Density-matrix bounds for SO₂⁻ as O1–S–O2 bends, (7e, 6o)

The model geometry is C2v, with these bond lengths in Å: each S–O 1.53. Angle: O1–S–O2 116°. From there the angle O1–S–O2 is set to θ = 90°, 105°, 120°, 135°, 150°, 165° and 180°. At each point H is the Coulomb Hamiltonian of 7 electrons in the 6 natural orbitals of a ²B₁ CASSCF/def2-SVP solution, with 13 inner orbitals (7 a₁, 2 b₁, 4 b₂) kept full. This finite model is defined by its integrals in double precision, and its lower bounds say nothing about the continuum.

Orbitals at 120° (C2v labels; main atomic weights):
1 (a₂): nonbonding π; O 2p 98%
2 (a₁): σ(S–O); O 2p 54%, S 3p 39%
3 (b₂): σ(S–O); O 2p 83%, S 3p 13%
4 (b₁): π*(S–O); S 3p 53%, O 2p 46%
5 (a₁): σ*(S–O); O 2p 36%, S 3p 35%
6 (b₂): σ*(S–O); S 3p 41%, O 2p 21%, non-valence 30%

E(θ) is H's lowest doublet eigenvalue, in millihartree (mEh) from −546.937 hartree. The correlation energy will mean its depth below Φ, the high-spin determinant of these orbitals with most weight in that state. How do the lower bounds hold up along this path, and what do they prove about its shape?

Energy bounds are rounded outwards (lower ones down, upper ones up). The gaps and percentages that follow come from the printed numbers.

⟨H⟩ is linear in the one- and two-electron density matrices (the moments), so its minimum under conditions that every state obeys is a lower bound, here certified in interval arithmetic. The minimizing moments are called the optimum. With annihilators a, occupations n = a†a and their total N, ⟨B†B⟩ ≥ 0 for any linear combination B of monomials aa (D), a†a† (Q) or a†a (G). For aaa (T1) or a†aa (T2), the three-electron terms cancel in ⟨B†B + BB†⟩ ≥ 0. With S_z = S = 1/2, the sum rules are ⟨X(N↑ − 4)⟩ = ⟨X(N↓ − 3)⟩ = ⟨XS₊⟩ = 0 for X = 1 or a†a.

Full CI gives the trial state Ψ (²B₁), which is numerically exact, so the gaps below are the lower bounds' own slack.
θ | natural occupations | weight of Φ | correlation energy | E ≤
90° | 1.98 1.97 1.97 1.02 0.04 0.02 | 0.96 | 56.0 | −11.302
105° | 1.99 1.98 1.97 1.01 0.03 0.02 | 0.97 | 53.8 | −49.503
120° | 1.98 1.98 1.96 1.02 0.04 0.01 | 0.97 | 56.0 | −55.937
135° | 1.98 1.98 1.95 1.02 0.06 0.01 | 0.95 | 62.9 | −40.796
150° | 1.97 1.97 1.93 1.03 0.09 0.01 | 0.94 | 72.8 | −8.403
165° | 1.96 1.96 1.90 1.04 0.12 0.01 | 0.91 | 86.0 | 34.705
180° | 1.96 1.95 1.86 1.05 0.16 0.01 | 0.89 | 95.9 | 63.159

Lower bounds, with each gap as a share of the correlation energy:
θ | DQ | DQG | DQG+T1 | DQG+T1+T2
90° | −96.6 (152%) | −13.194 (3.4%) | −11.784 (0.86%) | −11.327 (0.045%)
105° | −138.8 (166%) | −50.871 (2.5%) | −49.899 (0.74%) | −49.521 (0.033%)
120° | −129.5 (131%) | −57.914 (3.5%) | −56.334 (0.71%) | −55.951 (0.025%)
135° | −129.4 (141%) | −43.41 (4.2%) | −41.399 (0.96%) | −40.816 (0.032%)
150° | −125.3 (161%) | −11.61 (4.4%) | −9.277 (1.2%) | −8.436 (0.045%)
165° | −130.5 (192%) | 30.67 (4.7%) | 33.431 (1.5%) | 34.652 (0.062%)
180° | −136.0 (208%) | 58.53 (4.8%) | 61.506 (1.7%) | 63.095 (0.067%)
mean seconds | 0.04 | 0.08 | 0.2 | 0.8

Next is the DQG optimum, uncertified. An eigenvalue is the least value of a condition's mean square over B with coefficients of norm 1 (– if above −10⁻⁵).
θ | DQG gap | largest difference from Ψ's occupations | T1 eigenvalue | T2 eigenvalue | gap closed by T1
90° | 1.892 | 0.0041 | −0.0027 | −0.0044 | 75%
105° | 1.368 | 0.0019 | −0.0052 | −0.0062 | 71%
120° | 1.977 | 0.0033 | −0.0044 | −0.0069 | 80%
135° | 2.614 | 0.0038 | −0.0051 | −0.0065 | 77%
150° | 3.207 | 0.0050 | −0.0066 | −0.0079 | 73%
165° | 4.035 | 0.011 | −0.0090 | −0.0098 | 68%
180° | 4.629 | 0.017 | −0.013 | −0.014 | 64%

At 120°, Ψ has the leading weights |222100⟩ 0.965, |121210⟩ 0.013, |211111⟩ 0.0071 (digits are occupations of that point's natural orbitals, in order). The DQG optimum violates T2, for example on orbitals 2, 3 [σ(S–O)], 4 [π*(S–O)] and 5 [σ*(S–O)]. Take B₁ = a†₄↓a₂↓a₂↑, B₂ = a†₄↓a₃↓a₃↑ and B₃ = a†₄↓a₅↓a₅↑ (braces are anticommutators).
rounded mean of | Ψ | DQG
{B₁†, B₁} = n₂↑n₂↓(1−n₄↓) + (1−n₂↑)(1−n₂↓)n₄↓ = n₄↓ + n₂↑n₂↓ − n₂↑n₄↓ − n₂↓n₄↓ | 0.972 | 0.977
{B₂†, B₂} = n₃↑n₃↓(1−n₄↓) + (1−n₃↑)(1−n₃↓)n₄↓ | 0.970 | 0.971
{B₃†, B₃} = (1−n₄↓)n₅↑n₅↓ + n₄↓(1−n₅↑)(1−n₅↓) | 0.012 | 0.004
{B₁†, B₂} = [(1−n₄↓) + n₄↓]a†₂↑a†₂↓a₃↓a₃↑ = a†₂↑a†₂↓a₃↓a₃↑ | 0.006 | 0.006
{B₁†, B₃} = [(1−n₄↓) + n₄↓]a†₂↑a†₂↓a₅↓a₅↑ = a†₂↑a†₂↓a₅↓a₅↑ | −0.063 | −0.070
{B₂†, B₃} = [(1−n₄↓) + n₄↓]a†₃↑a†₃↓a₅↓a₅↑ = a†₃↑a†₃↓a₅↓a₅↑ | −0.076 | −0.071
For B = B₁ + B₂ + 10B₃, the last column gives ⟨B†B + BB†⟩ = 0.977 + 0.971 + 100×0.004 + 2×0.006 − 20×0.070 − 20×0.071 = −0.460, against 0.374 in Ψ. Alone, this 3×3 block gives E ≥ −57.815, closing 5.0% of the gap.

That optimum also violates T1, for example on orbitals 1 [nonbonding π], 2, 3 [σ(S–O)] and 5 [σ*(S–O)]. Take B₁ = a₂↓a₂↑a₁↓, B₂ = a₃↓a₃↑a₁↓ and B₃ = a₅↓a₅↑a₁↓.
rounded mean of | Ψ | DQG
{B₁†, B₁} = n₁↓n₂↑n₂↓ + (1−n₁↓)(1−n₂↑)(1−n₂↓) = 1 − n₁↓ − n₂↑ − n₂↓ + n₁↓n₂↑ + n₁↓n₂↓ + n₂↑n₂↓ | 0.9724 | 0.9750
{B₂†, B₂} = n₁↓n₃↑n₃↓ + (1−n₁↓)(1−n₃↑)(1−n₃↓) | 0.9698 | 0.9695
{B₃†, B₃} = n₁↓n₅↑n₅↓ + (1−n₁↓)(1−n₅↑)(1−n₅↓) | 0.0121 | 0.0068
{B₁†, B₂} = [n₁↓ + (1−n₁↓)]a†₂↑a†₂↓a₃↓a₃↑ = a†₂↑a†₂↓a₃↓a₃↑ | 0.0057 | 0.0061
{B₁†, B₃} = [n₁↓ + (1−n₁↓)]a†₂↑a†₂↓a₅↓a₅↑ = a†₂↑a†₂↓a₅↓a₅↑ | −0.0627 | −0.0702
{B₂†, B₃} = [n₁↓ + (1−n₁↓)]a†₃↑a†₃↓a₅↓a₅↑ = a†₃↑a†₃↓a₅↓a₅↑ | −0.0761 | −0.0710
For B = B₁ + B₂ + 11B₃, the last column gives ⟨B†B + BB†⟩ = 0.9750 + 0.9695 + 121×0.0068 + 2×0.0061 − 22×0.0702 − 22×0.0710 = −0.3269, against 0.3641 in Ψ. Alone, this 3×3 block gives E ≥ −57.880, closing 1.7% of the gap.

At 180°, where the DQG gap is largest in mEh, Ψ has the leading weights |222100⟩ 0.893, |220120⟩ 0.041, |211210⟩ 0.038. The DQG optimum violates T2, for example on orbitals 1 [π(S–O)], 2, 3 [nonbonding π] and 4, 5 [π*(S–O)]. Take B₁ = a†₅↑a₂↓a₁↓, B₂ = a†₁↑a₅↓a₂↓ and B₃ = a†₃↑a₄↓a₁↓, with {B₂†, B₃} = 0.
rounded mean of | Ψ | DQG
{B₁†, B₁} = n₁↓n₂↓(1−n₅↑) + (1−n₁↓)(1−n₂↓)n₅↑ = n₅↑ + n₁↓n₂↓ − n₁↓n₅↑ − n₂↓n₅↑ | 0.898 | 0.892
{B₂†, B₂} = (1−n₁↑)n₂↓n₅↓ + n₁↑(1−n₂↓)(1−n₅↓) | 0.035 | 0.035
{B₃†, B₃} = n₁↓(1−n₃↑)n₄↓ + (1−n₁↓)n₃↑(1−n₄↓) | 0.034 | 0.028
{B₁†, B₂} = [n₂↓ + (1−n₂↓)]a†₁↑a†₁↓a₅↓a₅↑ = a†₁↑a†₁↓a₅↓a₅↑ | −0.097 | −0.105
{B₁†, B₃} = −[n₁↓ + (1−n₁↓)]a†₂↓a†₃↑a₅↑a₄↓ = −a†₂↓a†₃↑a₅↑a₄↓ | −0.142 | −0.153
For B = B₁ + 2B₂ + 4B₃, the last column gives ⟨B†B + BB†⟩ = 0.892 + 4×0.035 + 16×0.028 − 4×0.105 − 8×0.153 = −0.164, against 0.058 in Ψ. Alone, this 3×3 block gives E ≥ 58.89, closing 7.8% of the gap.

That optimum also violates T1, for example on orbitals 3 [nonbonding π], 5 [π*(S–O)] and 6 [outer O p]. For B = a₆↓a₅↓a₃↓, {B†, B} = n₃↓n₅↓n₆↓ + (1−n₃↓)(1−n₅↓)(1−n₆↓) = 1 − n₃↓ − n₅↓ − n₆↓ + n₃↓n₅↓ + n₃↓n₆↓ + n₅↓n₆↓ has the mean 0.0008 in Ψ, but −0.0018 in that optimum. Alone, this inequality gives E ≥ 58.59, closing 1.3% of the gap.

One point's lower bound and another's upper bound enclose E(180°) − E(120°), which the trial energies put at 119.096.
conditions | at least | at most | width over that
DQG | 58.53 − (−55.937) = 114.467 | 63.159 − (−57.914) = 121.073 | 5.5%
DQG+T1 | 61.506 − (−55.937) = 117.443 | 63.159 − (−56.334) = 119.493 | 1.7%
DQG+T1+T2 | 63.095 − (−55.937) = 119.032 | 63.159 − (−55.951) = 119.11 | 0.065%
DQG proves that 120° is the lowest of these points in this orbital space, whereas DQ cannot rule out 90°, 105°, 135°, 150°, 165° or 180°.